Is there a complete gap above band 4 of a tetragonal lattice with space group P4₂nm?

An atom in the infinite continuum has H = −∇² + V with

V = −2.5 (cos x cos z + cos y cos z) + 1.5 (cos x sin z + cos y sin z) − 3 sin x sin y cos z.

The coordinates are the phases bᵢ·r of the cell's reciprocal basis, so ∇² = ∂x² + ∂y² + 1.5∂z², with energies in units of ħ²b₁²/2m. Reciprocal vectors G = (h, j, l) have integer entries, and |G|² = h² + j² + 1.5l². Bound Δ = min E₅(k) − max E₄(k), over the whole Brillouin zone of the primitive cell.

Bounds are rounded outwards (lower ones down, upper ones up), and squared distances are rounded up. Percentages and bounds on Δ come from the printed numbers, unless marked “before rounding” or “by slope”.

Term by term V ≥ −(2.5×2 + 1.5×2 + 3×1) = −11, and subdividing the cell proves V ≥ v = −5.84. Treated as separate oscillators (uncertified), the wells give Δ ≈ 0.83.

well at (in units of π) | per primitive cell | V | curvatures κ | quanta √(2κ) | lowest level
(0, 0, 1.83) | 2 | −5.83 | 0.343, 5.49, 8.75 | 0.828, 3.31, 4.18 | −1.67

Symmetry and time reversal leave 1/16 of the zone, a polyhedron with corners Γ = (0, 0, 0), X = (1/2, 0, 0), Z = (0, 0, 1/2), M = (1/2, 1/2, 0), R = (1/2, 0, 1/2) and A = (1/2, 1/2, 1/2), where |k|² ≤ 7/8. Plane waves up to a cutoff give upper bounds. On the rest H(k) ≥ d(G) = (|G| − |k|max)² − 5.84. If every d exceeds 0.5, subtracting Σ V|G⟩⟨G|V/(d − 0.5) over them (Schur) gives a lower matrix, whose levels below 0.5 are lower bounds at every k. Where a coarse search puts the edges, the two matrices give:

G² up to | waves | least d | E₄ at Z | E₅ at X
4 | 31 | (√5 − 0.935)² − 5.84 ≈ −4.1 | ≤ −0.170, no lower bound | ≤ 0.678, no lower bound
7 | 73 | (√8 − 0.935)² − 5.84 ≈ −2.3 | ≤ −0.549, no lower bound | ≤ 0.269, no lower bound
11.5 | 153 | (√13 − 0.935)² − 5.84 ≈ 1.3 | [−0.900, −0.731] | [−0.130, 0.185]
18.5 | 291 | (√19 − 0.935)² − 5.84 ≈ 5.9 | [−0.7608, −0.7568] | [0.1571, 0.1635]
25 | 425 | (√26 − 0.935)² − 5.84 ≈ 11.5 | [−0.75886, −0.75812] | [0.16145, 0.16189]

With 425 waves, the symmetry points and corners show that Δ ≤ 0.162 + 0.759 = 0.921:

k | levels for V = 0 | lower bands, roughly | E₄ | E₅
Γ | 0, 1 (×4) | −2.00, −1.91, −0.77 | [−0.769, −0.767] | [0.362, 0.364]
X | 1/4 (×2), 5/4 (×4) | −1.95, −1.95, −0.79 | [−0.787, −0.786] | [0.161, 0.162]
Z | 3/8 (×2), 11/8 (×8) | −1.95, −1.95, −0.76 | [−0.759, −0.758] | [0.361, 0.363]
M | 1/2 (×4), 2 (×8) | −1.94, −1.94, −0.83 | [−0.832, −0.831] | [0.312, 0.313]
R | 5/8 (×4), 13/8 (×8) | −1.95, −1.95, −0.79 | [−0.787, −0.785] | [0.249, 0.251]
A | 7/8 (×8) | −1.95, −1.93, −0.81 | [−0.811, −0.809] | [0.248, 0.250]

In between, use that H(k) − |k|² is affine in k. Cut the domain into eight cells and freeze the four lowest states of each centre. Their top Ritz value is at least E₄ and convex in k, so the corners prove E₄ ≤ −0.537:

corners (worst 6 cells) | top Ritz value there
Γ, X, R, (1/4, 1/4, 1/4) | −0.537, −0.666, −0.565, −0.715
Γ, Z, R, (1/4, 1/4, 1/4) | −0.543, −0.626, −0.564, −0.702
(1/4, 1/4, 1/4), X, M, A | −0.712, −0.567, −0.719, −0.603
(1/4, 1/4, 1/4), X, R, A | −0.722, −0.570, −0.652, −0.599
(1/4, 1/4, 1/4), Z, R, (1/4, 1/4, 1/2) | −0.704, −0.599, −0.637, −0.752
Γ, X, (1/4, 1/4, 0), (1/4, 1/4, 1/4) | −0.605, −0.638, −0.753, −0.705

For E₅, cut the domain afresh, and in each cell add to the lower matrix a large multiple of the projector on the centre's four lowest states. That has rank four, so the least eigenvalue μ is still at most E₅. For any point c, μ − |k − c|² is concave in k, so its least value at the corners bounds the whole cell. With rounded entries this gives E₅ ≥ −0.001:

corners (worst 6 cells) | μ there | c | squared distance to c | least difference
Γ, X, M, (1/4, 1/4, 1/4) | 0.140, 0.045, 0.156, 0.179 | (0.34, 0.14, 0) | 0.136, 0.046, 0.156, 0.114 | −0.001
(1/4, 1/4, 1/4), Z, R, A | 0.176, 0.162, 0.158, 0.122 | (0.27, 0.27, 0.5) | 0.095, 0.146, 0.126, 0.106 | 0.016
Γ, X, R, (1/4, 1/4, 1/4) | 0.239, 0.111, 0.169, 0.162 | (0.38, 0, 0.21) | 0.211, 0.081, 0.141, 0.082 | 0.028
(1/4, 1/4, 1/4), X, M, (1/2, 1/4, 1/4) | 0.148, 0.060, 0.258, 0.194 | (0.43, 0.07, 0.07) | 0.114, 0.018, 0.198, 0.086 | 0.034
Γ, Z, R, (1/4, 1/4, 1/4) | 0.289, 0.288, 0.137, 0.134 | (0.31, 0, 0.31) | 0.241, 0.151, 0.091, 0.072 | 0.046
(1/4, 1/4, 1/4), X, R, (1/2, 1/4, 1/4) | 0.171, 0.118, 0.206, 0.178 | (0.48, 0.02, 0.19) | 0.112, 0.055, 0.145, 0.059 | 0.059

Conversely, E₄ ≥ −0.75886 at Z and E₅ ≤ 0.1575 at (7/16, 0, 0), found by the bisection below, so Δ ≤ 0.91636. The slack is the distance to that, as a share of its size. Now bisect the worst cell repeatedly, each half keeping its parent's bound if that is better. Here the corner values and distances aren't rounded. For comparison, the last column uses only that √(E + 5.84) has slope at most 1 in k, with at least as many cells.

cells | max E₄ ≤ | min E₅ ≥ | Δ ≥ | slack | time | Δ ≥, by slope
3 + 3 | −0.344 | −0.165 | 0.179 | 80% | 1.2 s | −4.100
8 + 8 | −0.537 | 0.002 | 0.539 | 41% | 4.1 s | −3.047
40 + 40 | −0.689 | 0.117 | 0.806 | 12% | 22 s | −1.405
200 + 200 | −0.747 | 0.154 | 0.901 | 1.7% | 120 s | −0.317
800 + 200 | −0.7580 | 0.1548 | 0.9128 | 0.39% | 180 s | 0.171

So 0.9128 ≤ Δ ≤ 0.91636, and the gap is complete. Before rounding, the cutoff's uncertainty in the two levels behind the upper bound makes up 36% of this interval. The cells that could still hold the edges are too spread out to locate them. The oscillator estimate is about 0.91 times the gap.

The same proof at other depths gives:

V scaled by | max E₄ | min E₅ | Δ
0.25 | [1.078, 1.081] | [0.896, 0.898] | [−0.185, −0.180]
0.5 | [0.598, 0.603] | [0.798, 0.800] | [0.195, 0.202]
0.75 | [−0.025, −0.023] | [0.553, 0.557] | [0.576, 0.582]
1 | [−0.75886, −0.7580] | [0.1548, 0.1575] | [0.9128, 0.91636]

The gap opens between 0.25 and 0.5 times this depth.